The order of the low levels of Li₃He⁹⁺ (line with spacings R, 2R and R, R = 1 bohr)

Two electrons move in the continuum around fixed nuclei: Li(1), Li(2), Li(3) and He lie on a line in that order, with spacings R, 2R and R, where R = 1. In atomic units Ĥ = h₁ + h₂ + 1/r₁₂, with h = −∇²/2 − 3/r_Li(1) − 3/r_Li(2) − 3/r_Li(3) − 2/r_He. Energies omit the nuclear repulsion, 6/1 + 9/1 + 9/2 + 6/3 + 9/3 + 6/4 = 26. The point group is C∞v, of whose rotations about the z axis only multiples of 45° are used to sort the states. Levels are numbered 1¹Σ⁺, 2¹Σ⁺, … in each sector. How much of their order can be proved?

Bounds are rounded outwards (lower ones down, upper ones up). Gaps come from the printed numbers.

The states of h below −2.96 are counted by the eigenvalues above 1 of its Birman–Schwinger kernel. Expanding that in 2024 Sturmians, with a bound on the rest, shows that eigenvalue number 24 is at most 0.998, so there are only 23: 9×σ + 5×π + 2×δ. Gaussian orbitals |i⟩ approximate those, and 6×σ + 3×π more allow for correlation. Bounds on their residuals prove h ≥ Σ eᵢ|i⟩⟨i| − 2.96(1 − P), where P projects on all 35. These are the main ones used below, with their radius about the centre of charge, their mean inverse distance from each kind of centre (which shows where they sit) and their e:

orbital | √⟨r²⟩ | ⟨1/r_Li(1)⟩ | ⟨1/r_Li(2)⟩ | ⟨1/r_Li(3)⟩ | ⟨1/r_He⟩ | e
1σ | 1.31 | 1.71 | 2.48 | 0.44 | 0.30 | −10.154
2σ | 1.38 | 0.34 | 0.49 | 2.95 | 1.11 | −9.089
3σ | 1.61 | 2.47 | 1.79 | 0.42 | 0.29 | −8.254

Without repulsion a configuration has its bare energy, the sum of its e. A state with an electron outside P is only known to lie above −10.154 − 2.96 = −13.114, a ceiling on every bound from these orbitals. Bazley's projection restores part of the repulsion: by Cauchy–Schwarz, 1/r₁₂ is at least the operator that is (Q r₁₂ Q)⁻¹ on a set Q of configurations and 0 elsewhere, so that replacement lowers every level. Here Q holds all 1225 products, and the true Ĥ in the same space gives upper bounds (50 s). Each gap is relative to the level's distance below the one-electron ion at −10.062.

level | leading configuration (uncertified) | its bare energy | lower | upper | gap
1¹Σ⁺ | 1σ 2σ 75% | −10.154 − 9.089 = −19.243 | −18.905 | −18.717 | 2.2%
1³Σ⁺ | 1σ 2σ over 99% | −10.154 − 9.089 = −19.243 | −18.819 | −18.690 | 1.5%
2¹Σ⁺ | (1σ)² 73% | −10.154 − 10.154 = −20.308 | −18.791 | −18.586 | 2.4%
2³Σ⁺ | 1σ 3σ 99% | −10.154 − 8.254 = −18.408 | −17.480 | −17.261 | 3.0%
3¹Σ⁺ | 2σ 3σ 89% | −9.089 − 8.254 = −17.343 | −16.974 | −16.816 | 2.3%
3³Σ⁺ | 2σ 3σ 99% | −9.089 − 8.254 = −17.343 | −16.944 | −16.788 | 2.3%
4¹Σ⁺ | 1σ 3σ 89% | −10.154 − 8.254 = −18.408 | −16.783 | −16.435 | 5.5%
5¹Σ⁺ | (2σ)² 85% | −9.089 − 9.089 = −18.178 | −16.574 | −16.367 | 3.3%

The same calculation puts every other level at −15.916 or above, so exactly 5·1 + 3·3 = 14 states lie lower, counting each level's spin and spatial degeneracy. The proved order is {1¹Σ⁺, 1³Σ⁺, 2¹Σ⁺} < 2³Σ⁺ < {3¹Σ⁺, 3³Σ⁺} < {4¹Σ⁺, 5¹Σ⁺}, with overlapping enclosures in braces. Repulsion puts 3³Σ⁺ below 4¹Σ⁺, although 2σ 3σ starts 1.065 above 1σ 3σ.

Separate Temple–Lehmann bounds with correlated Gaussians narrow 1¹Σ⁺ to [−18.7209, −18.7190], 1³Σ⁺ to [−18.691446, −18.690977], 2¹Σ⁺ to [−18.5938, −18.5920], 2³Σ⁺ to [−17.2677, −17.2626] and 3³Σ⁺ to [−16.7949, −16.7894]. That sharpens the order to 1¹Σ⁺ < 1³Σ⁺ < 2¹Σ⁺ < 2³Σ⁺ < 3¹Σ⁺ < 3³Σ⁺ < {4¹Σ⁺, 5¹Σ⁺}.

Where one configuration makes up at least half of both a triplet and a singlet of the same symmetry, the best of these enclosures test Hund's rule. The means are those of the pure configuration in each spin:

configuration | levels | ⟨r₁₂⟩ | ⟨1/r₁₂⟩ | singlet − triplet | lower level
1σ 2σ | 1³Σ⁺, 1¹Σ⁺ | 2.47, 2.46 | 0.431, 0.440 | [−0.029923, −0.027554] | singlet
1σ 3σ | 2³Σ⁺, 4¹Σ⁺ | 1.18, 0.730 | 0.963, 1.91 | [0.4796, 0.8327] | triplet
2σ 3σ | 3³Σ⁺, 3¹Σ⁺ | 2.74, 2.70 | 0.400, 0.427 | [−0.1846, −0.0211] | singlet